Free energy of the spin-½ anisotropic XY antiferromagnet in a field on the trellis lattice with two types of bond at T = 5

The infinite trellis lattice has sites A and B in each cell (x,y). With a bare letter meaning cell 0, the bonds of type 1 are the translates of A–A(1,0), A–B, A–B(−1,0) and B–B(1,0); those of type 2 are the translates of A–B(0,−1). Each site has Pauli matrices X, Y, Z, and H is the sum of 2 XᵢXⱼ + YᵢYⱼ over bonds of type 1, (1/2) XᵢXⱼ + (1/4) YᵢYⱼ over bonds of type 2 and −Zᵢ over sites. Bound f = −T ln tr e^(−H/T) per site.

Bounds are rounded outwards (lower ones down, upper ones up). Gaps and their scale Δ come from the printed numbers, and Δ is rounded up.

Cover the lattice with copies of a tile of N sites. The product of their Gibbs states gives Nf ≤ −T ln tr e^(−H_tile/T) + ⟨cut bonds⟩ (Gibbs–Bogoliubov).

The tile 1 = A, 2 = B has these levels.
even number of ↓: on ↑↑, ↓↓, [−2, 1; 1, 2] gives −√5, √5
odd number of ↓: on ↑↓, ↓↑, [0, 3; 3, 0] gives −3, 3
The trace is e^(3/5) + e^(0.44721) + e^(−0.4472) + e^(−3/5) ≈ 4.5743, and the cut bonds average zero, so f ≤ −3.8011.

The tile 1 = A(−1,0), 2 = B(−1,0), 3 = A, 4 = B, repeated by (2,0) and (0,1), has these levels.
even number of ↓: the characteristic polynomial has the factor E⁵ − 3E⁴ − 98E³ + 6E² + 1233E + 45, and the levels are −7.353, −4.205, −3 (×2), −0.037, 3, 3.639, 10.955
odd number of ↓: the characteristic polynomial has the factor E⁴ − 6E³ − 80E² + 222E + 887, and the levels are −7.134, −5, −2.421, −√5, −1, √5, 4.755, 10.800
With them unrounded, the trace is e^(1.47) + e^(1.43) + e^(1) + e^(0.84) + 2e^(3/5) + … ≈ 24.898, so f ≤ −4.0184.

These are the bounds from the tiles found to keep the most squared coupling, with times that leave out that search.
N | bonds kept | f ≤ | time
2 | 1 of 5 | −3.8011 | 0.01 s
4 | 5 of 10 | −4.0184 | <0.01 s
6 | 9 of 15 | −4.0964 | 0.01 s
8 | 13 of 20 | −4.1360 | 0.03 s
10 | 17 of 25 | −4.1598 | 0.4 s

Now order the sites by y, then x, then letter. Give each a shield, a few earlier sites, and let h be its bonds to earlier sites plus its field. By strong subadditivity, f is at least the mean over sites of ⟨h⟩ − T[S(site and shield) − S(shield)]. Each term alone is at least −T ln λmax(R), where R is e^(−h/T) traced over the site.
A has the earlier neighbours B(−1,0), A(−1,0), B(0,−1), and R has eigenvalues 2.052, 2.053, 2.221, 2.222, 2.630, 2.635, 3.032, 3.035. Its shield then grows by B(1,−1).
B has the earlier neighbours A, B(−1,0), and R has eigenvalues 2.040, 2.211, 2.729, 2.900. Its shield then grows by B(1,−1), B(2,−1).
So −(5/2) ln(3.035 × 2.900) gives f ≥ −5.44. The Markov entropy decomposition instead minimizes that mean over density matrices that agree wherever their images under H's symmetries overlap, with shields grown to k sites. Its gap to the best tiling's f ≤ −4.1598 is given relative to Δ = 0.828, the most that the best lower bound lets f lie below −T ln 2.
k | unknown averages | f ≥ | gap/Δ | time
2 | 63 | −4.3342 | 21% | 0.2 s
3 | 101 | −4.3230 | 20% | 0.2 s
4 | 412 | −4.2937 | 16% | 0.9 s

These are some uncertified averages in the density matrices that attain those bounds.
average | k = 2 | k = 3 | k = 4
⟨XX⟩ on A, A(1,0) | −0.327 | −0.331 | −0.313
⟨YY⟩ on A, A(1,0) | −0.142 | −0.145 | −0.156
⟨XX⟩ on A, B | −0.169 | −0.167 | −0.172
⟨YY⟩ on A, B | −0.117 | −0.107 | −0.117
⟨XX⟩ on A, B(0,−1) | −0.312 | −0.291 | −0.144
⟨YY⟩ on A, B(0,−1) | −0.075 | −0.056 | −0.046
⟨Z⟩ on A | 0.152 | 0.153 | 0.154
⟨XX⟩ on B(−1,0), B(0,−1) | 0.104 | −0.028 | 0.009
⟨XX⟩ on A(−1,0), B(0,−1) | 0.634 | 0.663 | 0.158

With translations as the only lattice symmetry, k = 3 gives −4.3262. For comparison, the high-temperature series −T ln 2 − (357/64)T⁻¹ + 9T⁻² − (9455/6144)T⁻³ is no bound. It is set beside the bounds on f here.
T | k = 3 ≥ | tiles ≤ | series
20 | −14.131 | −14.082 | −14.120
10 | −7.427 | −7.337 | −7.401
5 | −4.323 | −4.159 | −4.234
5/2 | −3.078 | −2.791 | −2.623
5/4 | −2.745 | −2.288 | −0.357